Ground-state bootstrap of two planar rotors with dipole-like coupling

The angles φⱼ have period 2π, and nⱼ = −i ∂/∂φⱼ has no cut-off. H = n₁² + n₂² + V, with
  V = −4 cos φ₁ − 4 cos φ₂ − 6 cos(φ₁ + φ₂) − 2 cos(φ₁ − φ₂).
Bound the ground energy E₀ on both sides.

Bounds, including derived ones, are rounded outwards (lower ones down, upper ones up). Gaps and growth factors come from the printed numbers, and keep two significant digits.

The ground state is invariant under (φ₁, φ₂) → (−φ₁, −φ₂) and (φ₁, φ₂) → (φ₂, φ₁). For an angle θ, write i[H, θ] = 2κm with [θ, m] = i, and V′ = i[m, V]. The stationarity of m sin tθ is the recursion 2κt⟨m cos tθ m⟩ = ⟨V′ sin tθ⟩ − ½κt³⟨cos tθ⟩. For instance, at t = 1:
  θ = φ₁ + φ₂: κ = 2, m = 0.5n₁ + 0.5n₂, V′ = 2 sin φ₁ + 2 sin φ₂ + 6 sin(φ₁ + φ₂)
    ⟨m cos θ m⟩ = 0.75 + 0.25⟨cos φ₁⟩ + 0.25⟨cos φ₂⟩ − 0.25⟨cos(φ₁ + φ₂)⟩ − 0.25⟨cos(2φ₁ + φ₂)⟩ − 0.25⟨cos(φ₁ + 2φ₂)⟩ − 0.75⟨cos(2φ₁ + 2φ₂)⟩
  θ = φ₁: κ = 1, m = n₁, V′ = 4 sin φ₁ + 6 sin(φ₁ + φ₂) + 2 sin(φ₁ − φ₂)
    ⟨m cos θ m⟩ = 1 − 0.25⟨cos φ₁⟩ + 2⟨cos φ₂⟩ − ⟨cos 2φ₁⟩ − 1.5⟨cos(2φ₁ + φ₂)⟩ − 0.5⟨cos(2φ₁ − φ₂)⟩
  θ = φ₁ − φ₂: κ = 2, m = 0.5n₁ − 0.5n₂, V′ = 2 sin φ₁ − 2 sin φ₂ + 2 sin(φ₁ − φ₂)
    ⟨m cos θ m⟩ = 0.25 + 0.25⟨cos φ₁⟩ + 0.25⟨cos φ₂⟩ − 0.25⟨cos(φ₁ − φ₂)⟩ − 0.25⟨cos(2φ₁ − φ₂)⟩ − 0.25⟨cos(φ₁ − 2φ₂)⟩ − 0.25⟨cos(2φ₁ − 2φ₂)⟩

For a real periodic F, H is the local energy ε = (H exp F)/exp F plus a positive form in the operators ∂ⱼ − ∂ⱼF. Take
  F = 1.6 cos φ₁ + 1.6 cos φ₂ + 0.5 cos(φ₁ + φ₂) + 0.1 cos(φ₁ − φ₂)
  ∂₁F = −1.6 sin φ₁ − 0.5 sin(φ₁ + φ₂) − 0.1 sin(φ₁ − φ₂)
  ∂₂F = −1.6 sin φ₂ − 0.5 sin(φ₁ + φ₂) + 0.1 sin(φ₁ − φ₂)
  ε = −2.82 − 3.36 cos φ₁ − 3.36 cos φ₂ + 1.28 cos 2φ₁ − 5 cos(φ₁ + φ₂) − 1.8 cos(φ₁ − φ₂) + 1.28 cos 2φ₂ + 0.8 cos(2φ₁ + φ₂) + 0.16 cos(2φ₁ − φ₂) + 0.8 cos(φ₁ + 2φ₂) + 0.16 cos(φ₁ − 2φ₂) + 0.25 cos(2φ₁ + 2φ₂) + 0.01 cos(2φ₁ − 2φ₂)
A sum of squares proves ε ≥ −11.66, so E₀ ≥ −11.66. With more harmonics,
  F = 2.13 cos φ₁ + 2.13 cos φ₂ − 0.13 cos 2φ₁ + 0.54 cos(φ₁ + φ₂) + 0.14 cos(φ₁ − φ₂) − 0.13 cos 2φ₂
  ε = −4.9157 − 2.7646 cos φ₁ − 2.7646 cos φ₂ + 1.74845 cos 2φ₁ − 4.8472 cos(φ₁ + φ₂) − 1.4392 cos(φ₁ − φ₂) + 1.74845 cos 2φ₂ − 0.5538 cos 3φ₁ + 1.1502 cos(2φ₁ + φ₂) + 0.2982 cos(2φ₁ − φ₂) + 1.1502 cos(φ₁ + 2φ₂) + 0.2982 cos(φ₁ − 2φ₂) − 0.5538 cos 3φ₂ + 0.0338 cos 4φ₁ − 0.1404 cos(3φ₁ + φ₂) − 0.0364 cos(3φ₁ − φ₂) + 0.2916 cos(2φ₁ + 2φ₂) + 0.0196 cos(2φ₁ − 2φ₂) − 0.1404 cos(φ₁ + 3φ₂) − 0.0364 cos(φ₁ − 3φ₂) + 0.0338 cos 4φ₂
Now ε ≥ −11.5, so E₀ ≥ −11.5.

At level L, an operator O combines products of up to L of V's exponentials, and of up to L − 1 with one nⱼ. Every state has ⟨O†O⟩ ≥ 0, and the ground state is stationary and has ⟨O†[H, O]⟩ ≥ 0 too. The least and greatest ⟨H⟩ that they allow bound E₀, by exactly checked semidefinite duals. The gap is from the lower bound to the best trial energy, relative to the zero-point energy, E₀ − min V ≈ 4.62.

L | operators | lower, from ⟨O†O⟩ alone | lower | upper | gap | seconds
1 | 11 | −11.62 | −11.60 | none | 0.047 | 0.1
2 | 43 | −11.3857 | −11.38127 | −11.22 | 4.5×10⁻⁵ | 0.4
3 | 99 | −11.38135 | −11.3810638 | −11.3789 | 8.7×10⁻⁷ | 3

Trial states give E₀ ≤ −11.316 (a product state) and E₀ ≤ −11.3810598 (all |nⱼ| ≤ 15). With constraints left out at level 2:

restriction | lower | distance from the best trial energy grows by
no exponential multiplies an nⱼ | −11.408 | ×130
⟨O†[H, O]⟩ ≥ 0 only at level 1, stationarity kept | −11.3849 | ×18
no product of two exponentials | −11.3834 | ×11
no new operator uses φ₁ or φ₂ | −11.3854 | ×21
no new operator uses φ₁ − φ₂ | −11.38187 | ×3.9

The constraints bound other means too. The last two columns are uncertified.

mean of | certified at level 2, with ⟨H⟩ ≤ the trial energy | an optimum of ⟨O†O⟩ ≥ 0 at level 1 | product state
cos(φ₁ − φ₂) | [0.75947, 0.75957] | 0.76 | 0.80
cos(φ₁ + φ₂) | [0.82459, 0.82468] | 0.83 | 0.80
cos φ₁ | [0.88929, 0.88937] | 0.89 | 0.89
n₁² | [1.09996, 1.10049] | 0.98 | 1.12
n₁n₂ | [0.19403, 0.19426] | 0.16 | 0 within 10⁻⁴

O = −sin φ₁ + sin φ₂ + 0.2 sin(φ₁ − φ₂) has zero mean, ⟨O[H, O]⟩ ≤ 1.119 and ⟨O²⟩ ≥ 0.301, so E₁ − E₀ ≤ 3.718 (diagonalization gives 3.615). The harmonic approximation min V + ½Σω, with min V ≈ −16 and ω ≈ 4, 5.66, gives −11.17, which is provably too high.